Heat-bath dynamics of the paths of a 3-state Markov chain

A doubly infinite sequence of the letters a, b, c is a stationary Markov chain, whose transition matrix is [[2,0,2], [3,0,1], [1,2,1]]/4. At rate 1 each site is redrawn given all the others. Bound the generator's gap Δ in equilibrium.

All bounds are rounded outwards (lower ones down, upper ones up). The percentage width comes from the printed bounds.

Minus the generator is H = Σhᵢ, with projectors hᵢ = 1 − (conditional average over site i). In each context, with a dot for that site, the odds of a:b:c are
2:0:1 in a·a a·c
6:0:1 in b·a b·c
2:6:1 in c·a
2:2:1 in c·c
Elsewhere its value is forced.
The moves connect all fillings of 2 or more sites, so only constants are invariant.

Path coupling gives Δ ≥ κ if a one-site difference between two copies always heals faster, by κ, than it spreads. The same update rule extends to forbidden configurations, so the copies may pass through those. The difference heals at rate 1, and spreads at the total variation by which it shifts a neighbour's law. When the site beyond is a, b, c, that is:
difference | left | right | worst total
a/b | 2/3, 6/7, 8/9 | 4/21, 0, 4/21 | 68/63
a/c | 0, 0, 4/15 | 2/3, 0, 2/5 | 14/15
b/c | 2/3, 6/7, 4/5 | 2/3, 0, 16/35 | 32/21
So κ = 1 − 32/21 = −11/21, which fails.

H² is H plus anticommutators, and only nearby ones can be negative. They obey {hᵢ,hⱼ} ≥ −c(hᵢ + hⱼ), with c the largest canonical correlation below 1 between the two sites, given the rest. The leading cases, one for each nonzero value:
context | joint weights | c²
a··a | [[4,0,2], [0,0,0], [2,6,1]] | 4/9
a··c | [[4,0,2], [0,0,0], [2,2,1]] | 4/15
b··a | [[12,0,6], [0,0,0], [2,6,1]] | 4/7
b··c | [[12,0,6], [0,0,0], [2,2,1]] | 12/35
c··a | [[4,0,2], [12,0,2], [2,6,1]] | 2835x² − 1768x + 64 = 0, x = 0.585
c··c | [[4,0,2], [12,0,2], [2,2,1]] | 4725x² − 1864x + 64 = 0, x = 0.357
So c ≤ 0.765: H² ≥ (1 − 2c)H has coefficient −0.53 and fails.

The transfer matrix on a, b, c is [[2,0,2], [3,0,1], [1,2,1]]/4. From (x − 1)(8x² + 2x + 1) = 0 its top eigenvalue is 1, with left vector (5, 2, 4) and right (1, 1, 1). So P(aa) = 5/22, P(ac) = 5/22, P(ba) = 3/22, P(bc) = 1/22, P(ca) = 1/11, P(cb) = 2/11, P(cc) = 1/11.

Upper bounds. A test function Σₓe^(ikx)uₓ gives Δ ≤ f/S, its Dirichlet form over its variance, per site. Below, [w] is 1 where the string w occurs and 0 elsewhere. For u = [b] − [c] at k = 2π/3, f sums probability × rate × |change|² over one direction of each move that contributes: (b→a)a 3/22 × 2/9 × 1; (b→a)c 1/22 × 2/5 × 1; a(c→a)a 5/88 × 2/3 × 1; a(c→a)c 5/88 × 2/3 × 1; b(c→a)a 1/88 × 6/7 × 1; b(c→a)c 1/88 × 6/7 × 1; c(c→a)a 1/44 × 2/9 × 1; c(c→a)c 1/44 × 2/5 × 1; c(c→b)a 1/44 × 2/3 × 4; c(c→b)c 1/44 × 2/5 × 4. S is the Fourier sum of the covariances at all distances. The best few distinct bounds from each length of string, with k the best multiple of π/2 or π/3 for each u:
u | mean | covariance at distance 0, 1, … | k | S | f | Δ ≤
[b] | 2/11 | 18/121, −4/121, −5/484 | 2π/3 | 98/473 | 4/55 | 86/245
[c] | 4/11 | 28/121, −5/121, −9/484 | 2π/3 | 148/473 | 463/3465 | 0.428
[a] − [b] | 3/11 | 68/121, 2/121, −9/121 | π/2 | 420/583 | 227/693 | 0.455
[b] − [c] | −2/11 | 62/121, −41/242, −21/968 | 2π/3 | 362/473 | 883/3465 | 0.333
[ba] | 3/22 | 57/484, −9/484, −9/484 | 2π/3 | 321/1892 | 5/77 | 0.383
[cb] | 2/11 | 18/121, −4/121, −5/484 | 2π/3 | 98/473 | 4/55 | 86/245
[bac] | 3/44 | 123/1936, −9/1936, −9/1936 | 2π/3 | 87/946 | 17/308 | 0.601
[cba] | 3/22 | 57/484, −9/484, −9/484 | 2π/3 | 321/1892 | 5/77 | 0.383
Optimizing u on 2, 3, 4, 5, 6 sites (4, 10, 24, 58, 140 parameters, 0.2 s) gives Δ ≤ 0.230, 0.2156, 0.2144, 0.2143, 0.2142 at k = 31π/48.

Lower bounds. Let εₘ be the least nonzero level of m consecutive terms with the worst fixed boundary. Terms more than 1 apart commute, so their products are ≥ 0, and ‖h‖ ≤ 1. Squaring the block and adding its translates, as Knabe did, then gives Δ ≥ (mεₘ − 1)/(m − 1). Gosset and Mozgunov's weights j(m + 1 − j) on the terms give (28/27)(ε₆ − 3/28) at m = 6. A semidefinite program also finds a γ for which H² − γH splits into positive m-term pieces and positive distant products, so Δ ≥ γ.
m | largest matrix | εₘ ≥ | that boundary | Knabe | Gosset–Mozgunov | unknowns in the program | γ | seconds
2 | 7 | 0.2351 | c…a | none | none | 10 | 0.00796 | 0.06
3 | 17 | 0.2268 | b…a | none | none | 87 | 0.192 | 0.08
4 | 41 | 0.2238 | c…a | none | 0.0283 | 577 | 0.2090 | 0.3
5 | 99 | 0.2205 | c…a | 0.0256 | 0.0849 | 3532 | 0.2128 | 13
6 | 239 | 0.2163 | b…a | 0.0595 | 0.1132 | – | not run | 0.2

So 0.2128 ≤ Δ ≤ 0.2142, a width of 0.65% of the upper bound.